³⁶Ar in the s1/2–d3/2–f7/2 shell model with a quadrupole force

³⁶Ar is modelled as four protons and four neutrons outside an inert ²⁸Si core, in the finite basis of the orbits 1s1/2, 0d3/2 and 0f7/2 at ε = 0, 1.3 and 3.6 MeV. They interact only through the force −0.25 MeV·(r₁r₂/b²)² P₂(cos θ₁₂) between distinct nucleons, for oscillator orbitals of length b. Bound the ground-state energy E, the lowest of 85,323 levels.

Bounds are rounded outwards (lower ones down, upper ones up). Gaps come from the printed numbers.

Some diagonal elements of the interaction V, in MeV:
d3/2–d3/2, J = 0…3: −0.61, −0.12, 0.37, −0.12
d3/2–f7/2, J = 2…5: −0.56, 0.19, 0.49, −0.26 (T = 0) and −0.56, 0.19, 0.49, −0.26 (T = 1)
f7/2–f7/2, J = 0…7: −1.21, −0.98, −0.56, −0.06, 0.40, 0.63, 0.40, −0.56
Between J = 0 pairs in s1/2, d3/2, f7/2, V ≈ [0, −0.71, 0; −0.71, −0.61, 0; 0, 0, −1.21].

Average over all determinants of protons (s1/2)² (d3/2)², neutrons (s1/2)² (d3/2)². Pair counts times means of the unrounded V, isospin 0 then 1, are 4·(−0.250) + 12·0.250 for s1/2–d3/2 and 2.5·(−0.122) + 3.5·0.204 for d3/2–d3/2, with a mean of 0 for the other 6 pairs. With Σε = 5.2, this centroid gives E ≤ 7.61.

H is the sum over 28 pairs of V + (ε₁ + ε₂)/7, whose lowest eigenvalues, with their (J, T), are at least −0.838 (0⁺, 1), −0.828 (1⁺, 0), −0.177 (0⁺, 1) and −0.047 (1⁺, 0). So E ≥ 28·(−0.838) ≥ −23.47. By Yang's bound one pair state holds at most 8·22/(2·28) = 22/7 pairs, so filling the multiplets gives E ≥ (66/7)·(−0.838) + (66/7)·(−0.828) + (64/7)·(−0.177) ≥ −17.33.

Minimizing ⟨H⟩ over two-body density matrices that obey necessary conditions gives a lower bound. Coupled to good angular momentum, the matrix has 47 entries. D, Q and G require ⟨O†O⟩ ≥ 0 for O = aa, a†a† and a†a, and T1 and T2 require ⟨O†O + OO†⟩ ≥ 0 for a†a†a† and a†a†a, in blocks labelled by the rank, parity and isospin of O. Where a row's optimum clearly violates a block not yet imposed, one is named.
conditions | blocks, largest size | E ≥ | gap | violated eigenvalue | time
D | 18, 4 | −23.46 | 886% | G(1⁺, 0): −5.0 | 20 ms
DQ | 36, 4 | −18.62 | 733% | G(1⁺, 0): −3.0 | 40 ms
DG | 42, 5 | 2.24 | 70% | T2(1/2⁺, 1/2): −0.081 | 60 ms
DQG | 60, 5 | 2.24 | 70% | T2(1/2⁺, 1/2): −0.081 | 80 ms
+T1 | 93, 13 | 2.56 | 60% | T2(1/2⁺, 1/2): −0.11 | 0.2 s
+T2 | 132, 38 | 3.10 | 43% | – | 0.6 s
From above, Hartree–Fock (70 ms) gives 5.73 and diagonalization in the better parity sector (42,715 states, 1 s) gives 4.46. So 3.10 ≤ E ≤ 4.46 MeV, with the lower bound from the +T2 row, whose own certificate isn't printed. Gaps to that upper bound are shares of 3.15 MeV, the trial state's gain below the centroid.

In the trial state, the DQG certificate's squares make up its gap of 2.22 MeV (G 87%, D 13%). Of its 24 G blocks, these matter most. Listed, from unrounded values, are the lowest eigenvalue at the DQ optimum, the MeV lost if the block is dropped, its squares' value in the trial state, and the main transitions in its leading square (where that is well determined).
block | eigenvalue | loss | value | transitions
(1⁺, 0) | −3.00 | 4.2 | 0.01 | 52% d3/2→d3/2, 20% s1/2→s1/2, 14% d3/2→s1/2
(0⁺, 1) | 0.42 | 1.9 | <0.001 | 65% d3/2→d3/2, 35% s1/2→s1/2
(0⁺, 0) | 1.00 | 0.64 | 1.82 | –
(1⁺, 1) | −0.67 | 0.62 | 0.05 | 47% d3/2→s1/2, 36% d3/2→d3/2, 13% s1/2→d3/2
(3⁺, 0) | −3.00 | 0.14 | 0.01 | 97% f7/2→f7/2
(2⁺, 0) | −3.00 | 0.048 | 0.03 | 77% d3/2→s1/2, 17% s1/2→d3/2, 6% f7/2→f7/2
(5⁺, 0) | −0.75 | 0.0098 | <0.001 | 100% f7/2→f7/2

The orbits' occupations (uncertified), and the number of pairs in the fullest J = 0 isotriplet, with I the total spin:
optimum | s1/2 | d3/2 | f7/2 | pairs | ⟨I²⟩
DQ | 2.00 | 4.00 | 2.00 | 21.00 | −288.0
DQG | 2.64 | 2.44 | 2.92 | 2.37 | 13.1
+T1 | 2.73 | 1.91 | 3.36 | 2.25 | 15.6
+T2 | 2.46 | 2.15 | 3.40 | 1.90 | 5.8
Hartree–Fock | 3.58 | 4.42 | 0 | 2.45 | 7.1
diagonalization | 3.54 | 4.46 | <0.001 | 2.85 | 0.0

Neighbouring nuclei, with the same H, have these two lower bounds and upper bound:
nucleus | DQG | +T2, proton number fixed exactly | E ≤
³⁴Ar | 1.19 | 2.03 | 2.05
³⁵Ar | 2.02 | 2.87 | 3.68
³⁶Ar | 2.24 | 3.21 | 4.46
³⁷Ar | 2.01 | 4.08 | 6.20
³⁸Ar | 1.91 | 5.62 | 6.68
For ³⁶Ar itself, fixing the proton number sharpens the result to E ≥ 3.21 MeV. Removing a neutron from ³⁶Ar changes E by −1.59 to 0.47 MeV. E(³⁵Ar) + E(³⁷Ar) − 2E(³⁶Ar) is between −1.97 and 3.46, which leaves its sign open.